Sharing the kinetic energy among the terms of a Song–Lin-type potential for bottomonium

In the continuum in three dimensions, H = −0.2∇² + V(r), in GeV and GeV⁻¹, for two quarks of mass 5, with V(r) = −0.6/√r + 0.5√r. Bound the lowest level E for ℓ = 0, ℓ = 1 and ℓ = 3 by splitting H into two one-term problems. Errors, in brackets, are relative to the kinetic energy.

Bounds are rounded outwards (lower ones down, upper ones up), and the scaled levels ε are rounded down. Errors come from the printed numbers.

Give each term a share x of T = −0.2∇². The lowest level of a sum is at least the sum of the lowest levels, which by scaling are 0.2·3^(4/3) ε/x^(1/3) for −0.6/√r and 0.2·2.5^(4/5) x^(1/5) ε for 0.5√r. Each ε is the level for coefficients of unit size. It depends on λ, where the centrifugal term is (λ² − ¼)/r². Validated node counts bound ε from below. The best shares make ⟨T⟩ equal in the pieces' own ground states. Next, λ²/r² can have its own shares y, so that a piece's kinetic part is proportional to x(−d²/dr² − 1/(4r²)) + yλ²/r², and its own λ is λ√(y/x). The best y make the pieces agree on ⟨1/r²⟩ too. Moments are uncertified, as is a piece's slack, which is its energy in the true state minus its lowest level. Errors are measured from the middle of the true level's interval.

For ℓ = 0, λ = 0.5, and the true level has 0.1900830 < E < 0.1900831, ⟨T⟩ ≈ 0.285 and ⟨1/r²⟩ ≈ 2.36. With ε = −0.438042 and 1.83339, equal shares give −0.47759 + 0.66440, or E ≥ 0.1868 (1.2%), and ⟨T⟩ ≈ 0.318 and 0.266. Shares 0.543 and 0.457 give −0.46463 + 0.65256, or E ≥ 0.1879 (0.77%), with ⟨T⟩ ≈ 0.285 and 0.286, and ⟨1/r²⟩ ≈ 2.53 and 2.17. With both kinds of share:
term | x | y | own λ | ε | level | ⟨1/r²⟩ | share of slack
−0.6/√r | 0.49 | 0.617 | 0.56107 | −0.422906 | −0.464198 | 2.37 | 53%
0.5√r | 0.51 | 0.383 | 0.43330 | 1.79561 | 0.653293 | 2.37 | 47%
This sums to E ≥ 0.18909 (0.35%), so y removes 55% of the error. The radial function exp(−½(r/b)²) has ⟨H⟩ ≈ 0.3/b² − 0.613659/√b + 0.518526√b. At b = 1.03 that is 0.2828 − 0.6047 + 0.5262, so E ≤ 0.205 (5.2%). The radial function exp(−½(r/b)^1.4) has ⟨H⟩ ≈ 0.14322627/b² − 0.5206403/√b + 0.6217266√b. At b = 0.708 that is 0.2857302 − 0.6187585 + 0.5231378, so E ≤ 0.190110 (0.0095%).

For ℓ = 1, λ = 1.5, and the true level has 0.5292608 < E < 0.5292609, ⟨T⟩ ≈ 0.286 and ⟨1/r²⟩ ≈ 0.427. With ε = −0.286611 and 2.30049, equal shares give −0.31248 + 0.83367, or E ≥ 0.5211 (2.9%), and ⟨T⟩ ≈ 0.208 and 0.333. Shares 0.394 and 0.606 give −0.33831 + 0.86636, or E ≥ 0.5280 (0.44%), with ⟨T⟩ ≈ 0.286 and 0.286, and ⟨1/r²⟩ ≈ 0.450 and 0.414. With both kinds of share:
term | x | y | own λ | ε | level | ⟨1/r²⟩
−0.6/√r | 0.31 | 0.434 | 1.7748 | −0.264244 | −0.337865 | 0.427
0.5√r | 0.69 | 0.566 | 1.3585 | 2.24294 | 0.866901 | 0.427
This sums to E ≥ 0.52903 (0.081%), so y removes 82% of the error. The radial function r exp(−½(r/b)^1.5) has ⟨H⟩ ≈ 0.2429667/b² − 0.4319408/√b + 0.72209727√b. At b = 0.922 that is 0.28581493 − 0.44984072 + 0.69336380, so E ≤ 0.529339 (0.027%).

For ℓ = 3, λ = 3.5, and the true level has 0.90911013 < E < 0.90911014, ⟨T⟩ ≈ 0.314 and ⟨1/r²⟩ ≈ 0.106. With ε = −0.184006 and 2.95445, equal shares give −0.2006 + 1.0707, or E ≥ 0.870 (12%), and ⟨T⟩ ≈ 0.134 and 0.428. Shares 0.264 and 0.736 give −0.248212 + 1.156736, or E ≥ 0.90852 (0.19%), with ⟨T⟩ ≈ 0.313 and 0.314, and ⟨1/r²⟩ ≈ 0.109 and 0.104. With both kinds of share:
term | x | y | own λ | ε | level | ⟨1/r²⟩
−0.6/√r | 0.19 | 0.279 | 4.2412 | −0.164775 | −0.2480267 | 0.106
0.5√r | 0.81 | 0.721 | 3.3021 | 2.89927 | 1.1570914 | 0.106
This sums to E ≥ 0.909064 (0.015%), so y removes 92% of the error. The radial function r³ exp(−½(r/b)^1.5) has ⟨H⟩ ≈ 0.36472024/b² − 0.34326611/√b + 0.891754574√b. At b = 1.08 that is 0.31268882 − 0.33030797 + 0.92673854, so E ≤ 0.9091194 (0.0030%).